At which order in the interaction does each density-matrix bound fail? Alane (AlH₃), (6e, 7o)

The model geometry is planar D3h, with these bond lengths in Å: each Al–H 1.59. H is the Coulomb Hamiltonian of 6 electrons in the 7 active orbitals of a ¹A₁ CASSCF/def2-SVP solution, with 5 inner orbitals (3 a₁, 1 b₁, 1 b₂) kept full. The orbitals listed are the canonical Hartree–Fock orbitals of this H. This finite model is defined by its integrals in double precision, and its lower bounds say nothing about the continuum.

Orbitals (C2v labels; main atomic weights):
1 (a₁): σ(Al–H); H 1s 51%, Al 3s 48%
2 (a₁): σ(Al–H1); H1 1s 41%, Al 3p 37%
3 (b₂): σ(Al–H2, Al–H3); H2/H3 1s 62%, Al 3p 37%
4 (b₁): Al 3pπ
5 (a₁): σ*(Al–H); Al 3s 50%, H2/H3 1s 31%
6 (b₂): σ*(Al–H2, Al–H3); Al 3p 54%, H2/H3 1s 36%, non-valence 10%
7 (a₁): σ*(Al–H1); Al 3p 54%, H1 1s 24%, non-valence 10%

The determinant Φ with occupations |2220000⟩ lies at −243.5553 hartree. E is H's lowest singlet eigenvalue, in millihartree (mEh) from there, and −E will be called the correlation energy. Now let F be Φ's Fock operator and H(λ) = F + λ(H − F), with integrals again in double precision. E(λ) is its lowest singlet eigenvalue minus ⟨Φ|H(λ)|Φ⟩. How do the lower bounds on E(λ)/λ² depend on λ?

Energy bounds are rounded outwards (lower ones down, upper ones up). The gaps and percentages that follow come from the printed numbers.

⟨H⟩ is linear in the one- and two-electron density matrices (the moments), so its minimum under conditions that every state obeys is a lower bound, here certified in interval arithmetic. The minimizing moments are called the optimum. With annihilators a, occupations n = a†a and their total N, ⟨B†B⟩ ≥ 0 for any linear combination B of monomials aa (D), a†a† (Q) or a†a (G). For aaa (T1) or a†aa (T2), the three-electron terms cancel in ⟨B†B + BB†⟩ ≥ 0. The moments are spin-invariant, and obey the sum rules ⟨X(N − 6)⟩ = ⟨XS_z⟩ = 0 for X = 1 or a†a.

The orbital energies are −566, −429, −429, 373, 408, 659, 661 mEh. As λ → 0, E/λ² tends to the MP2 energy. In it, moving electrons i,j → a,b gives −c(x² + y² − xy)/Δ, with the repulsion integrals x = (i,a|j,b) and y = (i,b|j,a), the rise Δ in orbital energies, and c = 1, 2 or 4 orderings of the indices. The largest terms are:
1,2 → 5,7: (1,5|2,7) = −46 and (1,7|2,5) = −40, so −4×(46² + 40² − 46×40)/2064 = −3.6
1,3 → 5,6: (1,5|3,6) = −46 and (1,6|3,5) = −40, so −4×(46² + 40² − 46×40)/2062 = −3.6
2,3 → 5,6: (2,5|3,6) = −35 and (2,6|3,5) = −35, so −4×(35² + 35² − 35×35)/1925 = −2.5
2,2 → 5,5: (2,5|2,5) = 62, so −62²/1674 = −2.3
3,3 → 5,5: (3,5|3,5) = 62, so −62²/1674 = −2.3
3,3 → 6,6: (3,6|3,6) = 70, so −70²/2176 = −2.3
2,2 → 7,7: (2,7|2,7) = 69, so −69²/2180 = −2.2
From unrounded integrals, all terms add up to −28.89 (uncertified).

Bounds on E/λ², from above by the numerically exact full-CI state Ψ, with each gap as a share of that correlation energy. Pauli caps each spin orbital at one electron, and – was not solved.
λ | weight of Φ | upper | D+Pauli | DQ | DG | DQG | DQG+T1 | DQG+T1+T2
1/32 | 0.99999 | −29.203 | −30691 (104995%) | −64.9 (122%) | −31.26 (7.0%) | −30.687 (5.1%) | −29.611 (1.4%) | –
1/16 | 0.99994 | −29.523 | −15449 (52229%) | −65.0 (120%) | −31.62 (7.1%) | −31.032 (5.1%) | −29.930 (1.4%) | –
1/8 | 0.9998 | −30.1864 | −7827 (25829%) | −65.3 (116%) | −32.36 (7.2%) | −31.747 (5.2%) | −30.592 (1.3%) | −30.1867 (0.00099%)
1/4 | 0.9989 | −31.6067 | −4014 (12600%) | −65.9 (109%) | −33.96 (7.4%) | −33.283 (5.3%) | −32.011 (1.3%) | −31.6073 (0.0019%)
1/2 | 0.9947 | −34.8943 | −2109 (5944%) | −67.4 (93%) | −37.70 (8.0%) | −36.857 (5.6%) | −35.314 (1.2%) | −34.8972 (0.0083%)
1 | 0.966 | −44.0535 | −1162 (2538%) | −72.9 (65%) | −48.33 (9.7%) | −47.00 (6.7%) | −44.664 (1.4%) | −44.0769 (0.053%)
2 | 0.475 | −90.194 | −722 (700%) | −432 (379%) | −108.19 (20%) | −103.87 (15%) | −96.81 (7.3%) | −91.744 (1.7%)
−1/2 | 0.9973 | −24.6683 | −2299 (9220%) | −70.5 (186%) | −26.409 (7.1%) | −25.984 (5.3%) | −25.118 (1.8%) | −24.6696 (0.0053%)
−1 | 0.992 | −21.5446 | −1289 (5883%) | −92.6 (330%) | −23.218 (7.8%) | −22.839 (6.0%) | −22.064 (2.4%) | −21.5496 (0.023%)
seconds at λ = 1 | – | – | 0.09 | 0.1 | 0.2 | 0.2 | 0.3 | 1.3

If a gap in E goes as λᵖ, then doubling λ multiplies the gap in E/λ² by 2ᵖ⁻².
conditions | λ | p
D+Pauli | 1/32 to 1/16 | 2 + log₂(15419.477/30661.797) = 1.0
DQ | 1/32 to 1/16 | 2 + log₂(35.477/35.697) = 2.0
DG | 1/32 to 1/16 | 2 + log₂(2.097/2.057) = 2.0
DQG | 1/32 to 1/16 | 2 + log₂(1.509/1.484) = 2.0
DQG+T1 | 1/32 to 1/16 | 2 + log₂(0.407/0.408) = 2.0
DQG+T1+T2 | 1/2 to 1 | 2 + log₂(0.0234/0.0029) = 5.0
To judge by these couplings: D+Pauli fails already at first order; DQ, DG, DQG and DQG+T1 get the second-order (MP2) term wrong; DQG+T1+T2 has an error that falls much faster than λ².

An eigenvalue is the least value of a condition's mean square over B with coefficients of norm 1. These are uncertified, like the moments below (– if above −10⁻⁵).
λ | 1/8 | 1/4 | 1/2 | 1 | 2 | −1/2 | −1
G at the DQ optimum | −0.0012 | −0.0049 | −0.020 | −0.084 | −1.7 | −0.016 | −0.10
T1 at the DQG optimum | −0.00003 | −0.00012 | −0.00061 | −0.0042 | −0.069 | −0.00024 | −0.00077
T2 at the DQG optimum | −0.00005 | −0.00023 | −0.0011 | −0.0072 | −0.092 | −0.00040 | −0.0015

At λ = 1/4, the DQ optimum violates G, for example on orbitals 5 [σ*(Al–H)] and 7 [σ*(Al–H1)]. Take B₁ = a†₇↑a₅↓ and B₂ = a†₅↑a₇↓.
rounded mean of | Ψ | DQ
B₁†B₁ = n₅↓(1−n₇↑) = n₅↓ − n₅↓n₇↑ | 0.0004 | −0.0001
B₂†B₂ = (1−n₅↑)n₇↓ = n₇↓ − n₅↑n₇↓ | 0.0001 | −0.0002
B₁†B₂ = a†₅↓a₇↑a†₅↑a₇↓ = −a†₅↑a†₅↓a₇↓a₇↑ | −0.0001 | −0.0005
The last column's −0.0002 for B₂ is already impossible, and the cross term makes it worse. For B = B₁ + B₂, ⟨B†B⟩ = −0.0001 − 0.0002 − 2×0.0005 = −0.0013, against 0.0003 in Ψ.

At λ = 1/4, the DQG optimum violates T1, for example on orbitals 1 [σ(Al–H)], 2 [σ(Al–H1)], 3 [σ(Al–H2, Al–H3)], 5 [σ*(Al–H)] and 7 [σ*(Al–H1)]. Take B₁ = a₇↓a₃↑a₁↑ and B₂ = a₅↓a₃↑a₂↑ (braces are anticommutators).
rounded mean of | Ψ | DQG
{B₁†, B₁} = n₁↑n₃↑n₇↓ + (1−n₁↑)(1−n₃↑)(1−n₇↓) = 1 − n₁↑ − n₃↑ − n₇↓ + n₁↑n₃↑ + n₁↑n₇↓ + n₃↑n₇↓ | 0.000144 | 0.000178
{B₂†, B₂} = n₂↑n₃↑n₅↓ + (1−n₂↑)(1−n₃↑)(1−n₅↓) | 0.000110 | 0.000004
{B₁†, B₂} = [n₃↑ + (1−n₃↑)]a†₁↑a†₇↓a₅↓a₂↑ = a†₁↑a†₇↓a₅↓a₂↑ | 0.000102 | 0.000088
In the last column the cross term's size exceeds the Cauchy–Schwarz limit √(0.000178×0.000004) = 0.000027. For B = B₁ − 2B₂, ⟨B†B + BB†⟩ = 0.000178 + 4×0.000004 − 4×0.000088 = −0.000158, against 0.000176 in Ψ.

At λ = 1/4, the DQG optimum violates T2, for example on orbitals 1 [σ(Al–H)], 2 [σ(Al–H1)], 5 [σ*(Al–H)] and 7 [σ*(Al–H1)]. Take B₁ = a†₂↓a₇↑a₁↑ and B₂ = a†₁↓a₅↑a₁↑.
rounded mean of | Ψ | DQG
{B₁†, B₁} = n₁↑(1−n₂↓)n₇↑ + (1−n₁↑)n₂↓(1−n₇↑) = n₂↓ − n₁↑n₂↓ + n₁↑n₇↑ − n₂↓n₇↑ | 0.000289 | 0.000205
{B₂†, B₂} = n₁↑(1−n₁↓)n₅↑ + (1−n₁↑)n₁↓(1−n₅↑) | 0.000148 | −0.000002
{B₁†, B₂} = −[n₁↑ + (1−n₁↑)]a†₁↓a†₇↑a₅↑a₂↓ = −a†₁↓a†₇↑a₅↑a₂↓ | −0.000102 | −0.000088
The last column's −0.000002 for B₂ is already impossible, and the cross term makes it worse. For B = B₁ + 2B₂, ⟨B†B + BB†⟩ = 0.000205 − 4×0.000002 − 4×0.000088 = −0.000155, against 0.000473 in Ψ.

At λ = 2, the DQ optimum violates G, for example on orbitals 1 [σ(Al–H)], 3 [σ(Al–H2, Al–H3)], 5 [σ*(Al–H)] and 6 [σ*(Al–H2, Al–H3)]. Take B₁ = a†₃↑a₁↑ and B₂ = a†₅↑a₆↑.
rounded mean of | Ψ | DQ
B₁†B₁ = n₁↑(1−n₃↑) = n₁↑ − n₁↑n₃↑ | 0.257 | 0.216
B₂†B₂ = (1−n₅↑)n₆↑ = n₆↑ − n₅↑n₆↑ | 0.073 | 0.081
B₁†B₂ = a†₁↑a₃↑a†₅↑a₆↑ = a†₁↑a†₅↑a₆↑a₃↑ | 0.033 | 0.348
In the last column the cross term's size exceeds the Cauchy–Schwarz limit √(0.216×0.081) = 0.132. For B = B₁ − B₂, ⟨B†B⟩ = 0.216 + 0.081 − 2×0.348 = −0.399, against 0.264 in Ψ.

At λ = −1, the DG optimum violates Q, for example on orbitals 1 [σ(Al–H)], 3 [σ(Al–H2, Al–H3)], 5 [σ*(Al–H)] and 6 [σ*(Al–H2, Al–H3)]. Take B₁ = a†₅↑a†₆↓, B₂ = a†₅↓a†₆↑, B₃ = a†₁↑a†₃↓ and B₄ = a†₁↓a†₃↑.
rounded mean of | Ψ | DG
B₁†B₁ = (1−n₅↑)(1−n₆↓) = 1 − n₅↑ − n₆↓ + n₅↑n₆↓ | 0.99542 | 0.99598
B₂†B₂ = (1−n₅↓)(1−n₆↑) = 1 − n₅↓ − n₆↑ + n₅↓n₆↑ | 0.99542 | 0.99598
B₃†B₃ = (1−n₁↑)(1−n₃↓) = 1 − n₁↑ − n₃↓ + n₁↑n₃↓ | 0.00049 | 0.00096
B₄†B₄ = (1−n₁↓)(1−n₃↑) = 1 − n₁↓ − n₃↑ + n₁↓n₃↑ | 0.00049 | 0.00096
B₁†B₂ = a₆↓a₅↑a†₅↓a†₆↑ = a†₅↓a†₆↑a₆↓a₅↑ | −0.00077 | −0.00092
B₁†B₃ = a₆↓a₅↑a†₁↑a†₃↓ = a†₁↑a†₃↓a₆↓a₅↑ | −0.01582 | −0.02225
B₁†B₄ = a₆↓a₅↑a†₁↓a†₃↑ = a†₁↓a†₃↑a₆↓a₅↑ | 0.01331 | 0.01599
B₂†B₃ = a₆↑a₅↓a†₁↑a†₃↓ = a†₁↑a†₃↓a₆↑a₅↓ | 0.01331 | 0.01599
B₂†B₄ = a₆↑a₅↓a†₁↓a†₃↑ = a†₁↓a†₃↑a₆↑a₅↓ | −0.01582 | −0.02225
B₃†B₄ = a₃↓a₁↑a†₁↓a†₃↑ = a†₁↓a†₃↑a₃↓a₁↑ | −0.00048 | −0.00013
For B = B₁ − B₂ + 20B₃ − 20B₄, the last column gives ⟨B†B⟩ = 0.99598 + 0.99598 + 400×0.00096 + 400×0.00096 + 2×0.00092 − 40×0.02225 − 40×0.01599 − 40×0.01599 − 40×0.02225 + 800×0.00013 = −0.19340, against 0.43798 in Ψ.

The DQ gap is 6.7 times the DG gap with repulsion (λ = 1), and 42 times it with attraction (λ = −1).